Gap of an XYZ ferromagnet at its factorizing field on the square bilayer

Spins ½ sit on the square bilayer (each site has 4 in-plane bonds and 1 interlayer bond). H sums a term h over the bonds: P + 2Q on in-plane bonds and 2P + 4Q on interlayer bonds, where P projects on |↑↑⟩ − 3|↓↓⟩ and Q on the singlet. Bound the least nonzero level Δ in the limit of large tori.

All bounds are rounded outwards (lower ones down, upper ones up). The percentage width comes from the printed bounds.

In Pauli matrices, h = 3/4 − (13/20)XX′ − (7/20)YY′ − (1/4)ZZ′ − (1/5)(Z + Z′) on in-plane bonds and h = 3/2 − (13/10)XX′ − (7/10)YY′ − (1/2)ZZ′ − (2/5)(Z + Z′) on interlayer bonds. The two uniform products of |↑⟩ ± (√3/3)|↓⟩ have zero energy, and overlap by 1/2 per site.

Upper bounds. Call one ground state's spin 0 and the orthogonal spin 1. Then h on in-plane bonds gives 01 the energy 13/10 and 11 the energy 2/5, with amplitude −7/10 for 01 ↔ 10 and −√3/5 for 01 ↔ 11; h on interlayer bonds gives 01 the energy 13/5 and 11 the energy 4/5, with amplitude −7/5 for 01 ↔ 10 and −2√3/5 for 01 ↔ 11. Waves of a few flips become orthogonal to both ground states on large tori. One flip spread evenly over all sites costs 4 × 3/5 + 1 × 6/5 = 18/5. The normalized uniform waves of one flip, two on in-plane bonds and two on interlayer bonds have the matrix [[18/5,−2√6/5,−2√6/5], [−2√6/5,67/5,0], [−2√6/5,0,56/5]], whose lowest level gives Δ ≤ 3.39. Bloch waves of all configurations within 1, 2, 3 moves of one flip (7, 39, 247 per cell, 0.1 s) give 3.39, 3.33, 3.31, and 94.5% of the best one's weight is on single flips. Allowing up to 4 moves gains nothing in the first 3 digits.

Lower bounds come from H² ≥ γH. In H², products of disjoint bonds are ≥ 0, and adjacent ones obey {h,h′} ≥ −c(h + h′), with c set by the worse parity sector of three spins:
in-plane then in-plane, on ↓↑↑, ↑↓↑, ↑↑↓, ↓↓↓: h + h′ = [[11,−10,0,−3], [−10,20,−10,0], [0,−10,11,−3], [−3,0,−3,18]]/10, {h,h′} = [[20,−110,109,−57], [−110,200,−110,60], [109,−110,20,−57], [−57,60,−57,162]]/100, c = 89/110
in-plane then interlayer, on ↓↑↑, ↑↓↑, ↑↑↓, ↓↓↓: h + h′ = [[12,−10,0,−6], [−10,30,−20,0], [0,−20,21,−3], [−6,0,−3,27]]/10, {h,h′} = [[20,−110,109,−57], [−110,200,−110,60], [109,−110,20,−57], [−57,60,−57,162]]/50, c = 1.1461 ≤ 1.147
Also h ≤ h² ≤ 2h on in-plane bonds and 2h ≤ h² ≤ 4h on interlayer bonds. So the weakest bonds, the interlayer ones, are left with γ = 2 − 8 × 1.147 ≈ −7.2, which proves nothing.

Knabe's argument squares the star of bonds at each site, which counts each adjacent pair once and each h² twice. The star of 5 has gap ≥ 0.742. Then the weakest bonds, the interlayer ones, are left with γ = 0.742 + 0.742 − 4 ≈ −2.5, which proves nothing.
The squares of bonds have gap ≥ 0.932 (a root of 25x³ − 275x² + 818x − 544) or ≥ 1.275 (a root of 25x⁴ − 525x³ + 3636x² − 9594x + 7344). Square each instead, correct the count of h², and pay c for the adjacent pairs left over. Then the weakest bonds, the interlayer ones, are left with γ = 4 × 1.275 − 12 ≈ −6.9, which proves nothing.

A semidefinite program instead splits H² − γH, sharing out its nearby products and each P and Q among clusters so that every cluster's operator is ≥ 0:
clusters added | shapes so far | unknown weights | Δ ≥ | seconds
three connected sites | 3 | 8 | fails (≈ −5.3) | 0.01
a site with its neighbours and all their mutual bonds | 4 | 15 | 0.140 | 0.07
loops of 4 sites | 6 | 26 | 0.672 | 0.1
all connected sets of 4 | 16 | 95 | 0.672 | 0.2
all connected sets of 5 | 51 | 533 | 1.01 | 1
two loops with a common bond, up to 7 sites | 55 | 598 | 1.71 | 2
Without the products of disjoint bonds, the last row would give 0.140.

So 1.71 ≤ Δ ≤ 3.31, a width of 48% of the upper bound.